Temple and Schur bounds for Mn₄ as a square with coupled diagonals

Sites 1, 3, 4 are Mn²⁺ (s = 5/2); site 2 is Mn³⁺ (s = 2). H = Σ J Sᵢ·Sⱼ over 6 bonds (model values, cm⁻¹):
J = −4 on 1–2, 2–3
J = 3 on 1–4, 3–4
J = 2 on 2–4
J = 1 on 1–3
Bound E(S), the lowest energy of total spin S, and find the ground state's spin.

Bounds are rounded outwards (lower ones down, upper ones up), and the squared elements w and the terms of Schur's sum are rounded up. Errors and differences come from the printed numbers.

With S(…) summing spins, H is H₀ = S₁·S₃ − 4 S(1,3)·S₂ + 3 S(1,2,3)·S₄ plus V = −S₂·S₄. If S(1,3) and S(1,2,3) have spins a and b, H₀ has Kambe's levels ε = 2.5 a(a+1) − 3.5 b(b+1) + 1.5 S(S+1) − 9.875. Also −S₂·S₄ ≥ −2×(5/2) = −5.

By Weyl, a sector's nth level is at least its nth ε − 5; ρ is this bound for n = 2. Its first Kambe state has ⟨H⟩ = η ≥ E, where each bond of V adds J × projection factors × the dot product of the groups it joins. V's squared elements w to other states follow from 6j symbols, and only nonzero ones are listed. Temple gives E ≥ η − Σw/(ρ − η) if η < ρ. The Schur complement gives E ≥ L if L < ρ and Σ w/(ε − 5 − L) ≤ η − L.

S = 9/2, 20 multiplets: (a, b) = (5, 7) at ε = −93.75, (4, 6) at −69.75, (3, 5) at −47.75, (5, 6) at −44.75, …
  η = −93.75 − 1×(2/7)×(−20) = −2465/28, between −88.035715 and −88.035714, and ρ = −74.75.
  To (5, 6) at −44.75: w < 2.6492
  Temple: E ≥ −88.035715 − 2.6492/13.285714 ≥ −88.2352.
  Schur: L = −88.1048 works, as 2.6492/38.3548 ≤ 0.069071 ≤ 0.069085.

S = 7/2, 22 multiplets: (a, b) = (4, 6) at ε = −83.25, (3, 5) at −61.25, (5, 6) at −58.25, (2, 4) at −41.25, …
  η = −83.25 − 1×(1/3)×(−35/2) = −929/12, between −77.41667 and −77.41666, and ρ = −66.25.
  To (4, 5) at −41.25: w < 2.298
  Temple: E ≥ −77.41667 − 2.298/11.16666 ≥ −77.6225.
  Schur: L = −77.4903 works, as 2.298/31.2403 ≤ 0.07356 ≤ 0.07363.

S = 11/2, 15 multiplets: (a, b) = (5, 7) at ε = −77.25, (4, 6) at −53.25, (3, 5) at −31.25, (5, 6) at −28.25, …
  η = −77.25 − 1×(2/7)×(−29/2) = −2047/28, between −73.107143 and −73.107142, and ρ = −58.25.
  To (5, 6) at −28.25: w < 5.0236
  Temple: E ≥ −73.107143 − 5.0236/14.857142 ≥ −73.4453.
  Schur: L = −73.2328 works, as 5.0236/39.9828 ≤ 0.125645 ≤ 0.125657.

Diagonalization certifies −88.093263 ≤ E(9/2) ≤ −88.093262. Errors from that upper end, relative to η − E ≈ −88.035714 + 88.093262 = 0.057548, with Schur and Ritz keeping the lowest Kambe states exactly:
  Weyl: ≥ −98.75 (18518%)
  Temple: ≥ −88.2352 (247%)
  1 to 3 states: ≥ −88.1048 (20%), ≤ −88.035714 (100%)
  6 states: ≥ −88.093271 (0.016%), ≤ −88.09314 (0.21%)
  9 states: ≥ −88.093263 (<0.01%), ≤ −88.093262 (<0.01%)

For other spins Weyl gives E(5/2) ≥ −76.75 from (3, 5), E(3/2) ≥ −64.25 from (2, 4), E(13/2) ≥ −62.75 from (5, 7), and no less for the rest. So S = 9/2 is lowest, by between −77.4903 + 88.093262 = 10.602962 and −77.41666 + 88.093263 = 10.676603 cm⁻¹.